An electron in a layer with an electric field and a magnetic field: Temple and Lehmann bounds

In effective atomic units, H = −½ d²/dz² + 5z + 8(z − 0.25)² acts in the 1D continuum region 0 < z < 1, with ψ = 0 on both walls. The electric force is 5, towards the left wall. A magnetic field B = 4 lies in the plane of the walls, and the momentum along them centres its parabola at z = 0.25. Enclose E, the second level.

Bounds, including intermediate ones, are rounded outwards (lower ones down, upper ones up). Gaps and percentages come from the printed numbers.

If E < ρ ≤ E₃, the third level, then (H − E)(H − ρ) ≥ 0. That gives Temple's E ≥ ⟨H⟩ − variance/(ρ − ⟨H⟩) whenever ⟨H⟩ < ρ. Since 0.5 + z + 8z² ≥ 0.5, and the third level without it is at least 44.41, E₃ ≥ 44.91. Rounding down, take ρ = 44.

Put z = x and write ψ = f(x). On 0 < x < 1,
  Hf = [−f″ + (1 + 2x + 16x²)f]/2.
The measure is dx, and f needs f(0) = 0 and f(1) = 0. The first four basis functions are
  f₁ = x − x²,  Hf₁ = 1 + ½x + ½x² + 7x³ − 8x⁴
  f₂ = x² − x³,  Hf₂ = −1 + 3x + ½x² + ½x³ + 7x⁴ − 8x⁵
  f₃ = x³ − x⁴,  Hf₃ = −3x + 6x² + ½x³ + ½x⁴ + 7x⁵ − 8x⁶
  f₄ = x⁴ − x⁵,  Hf₄ = −6x² + 10x³ + ½x⁴ + ½x⁵ + 7x⁶ − 8x⁷
i, j | ⟨fᵢ, fⱼ⟩ | ⟨fᵢ, Hfⱼ⟩ | ⟨Hfᵢ, Hfⱼ⟩
1, 1 | 1/30 | 29/105 | 1307/504
1, 2 | 1/60 | 25/168 | 8443/5040
2, 2 | 1/105 | 55/504 | 55273/27720
1, 3 | 1/105 | 233/2520 | 38377/27720
2, 3 | 1/168 | 19/240 | 201193/110880
3, 3 | 1/252 | 221/3465 | 275497/144144
1, 4 | 1/168 | 1/16 | 131233/110880
2, 4 | 1/252 | 409/6930 | 400913/240240
3, 4 | 1/360 | 947/18480 | 919183/480480
4, 4 | 1/495 | 1571/36036 | 91664/45045

The 2×2 secular equation 84ε² − 2768ε + 16925 = 0 has roots 8.1110 and 24.842 (rounded up), so E ≤ 24.842. Lehmann's vector, which maximizes the Temple bound, is near
  f = 5f₁ − 11f₂ = 5x − 16x² + 11x³,
  Hf = 16 − (61/2)x − 3x² + (59/2)x³ − 117x⁴ + 88x⁵,
with ⟨H⟩ = 9425/384 ≈ 24.5 and variance 197.1. Subtracting 197.1/19.5 ≈ 10.1 gives E ≥ 14.4.
The 3×3 secular equation 396ε³ − 34752ε² + 791739ε − 4324136 = 0 has roots 8.0374, 24.687 and 55.034 (rounded up), so E ≤ 24.687. Lehmann's vector is near
  f = 2f₁ − 5f₂ + f₃ = 2x − 7x² + 6x³ − x⁴,
  Hf = 7 − 17x + (9/2)x² + 12x³ − (101/2)x⁴ + 47x⁵ − 8x⁶,
with ⟨H⟩ = 3456/143 ≈ 24.168 and variance 192.39. Subtracting 192.39/19.832 ≈ 9.701 gives E ≥ 14.46.
The 4×4 secular equation ε⁴ − 190.6294ε³ + 10915.66ε² − 209777.1ε + 1.074788e6 ≈ 0 has roots 8.0240, 23.393, 54.886 and 104.33 (rounded up), so E ≤ 23.393. Lehmann's vector is near
  f = 2f₁ + 2f₂ − 19f₃ + 13f₄ = 2x − 21x³ + 32x⁴ − 13x⁵,
  Hf = 64x − 190x² + (271/2)x³ − 5x⁴ − (285/2)x⁵ + 243x⁶ − 104x⁷,
with ⟨H⟩ = 30067/1280 ≈ 23.490 and variance 6.432. Subtracting 6.432/20.51 ≈ 0.314 gives E ≥ 23.176.

More polynomials close the gap, which is given relative to Δ = E₃ − E ≈ 24.7:
functions | Ritz upper | Temple with Ritz's vector | Lehmann lower | gap/Δ | seconds
2 | 25 | 14 | 14 | 0.45 | 0.003
3 | 25 | 14 | 14 | 0.45 | 0.003
4 | 23.40 | 22.73 | 23.20 | 0.0081 | 0.004
5 | 23.37 | 23.00 | 23.24 | 0.0053 | 0.006
7 | 23.34803 | 23.34516 | 23.34707 | 3.9e-5 | 0.009
9 | 23.3479774 | 23.3479706 | 23.3479753 | 8.5e-8 | 0.01

The lower bound that each floor gives, with four functions (the last is min Hψ/ψ for a polynomial with two nodes):
floor | ρ | Lehmann
potential's minimum | 44.91 | 23.212
local energy | 48 | 23.249
At ρ = 44, raising the lower bound from 23.20 to 23.3479753 closes 74% of the 4-function gap.

Local-energy bounds on the same level with ∂ψ/∂z = −σψ at z = 1:
σ | lower | upper
0 | 15.322 | 15.323
1 | 16.420 | 16.421
10 | 20.686 | 20.687
∞ (ψ = 0) | 23.347 | 23.348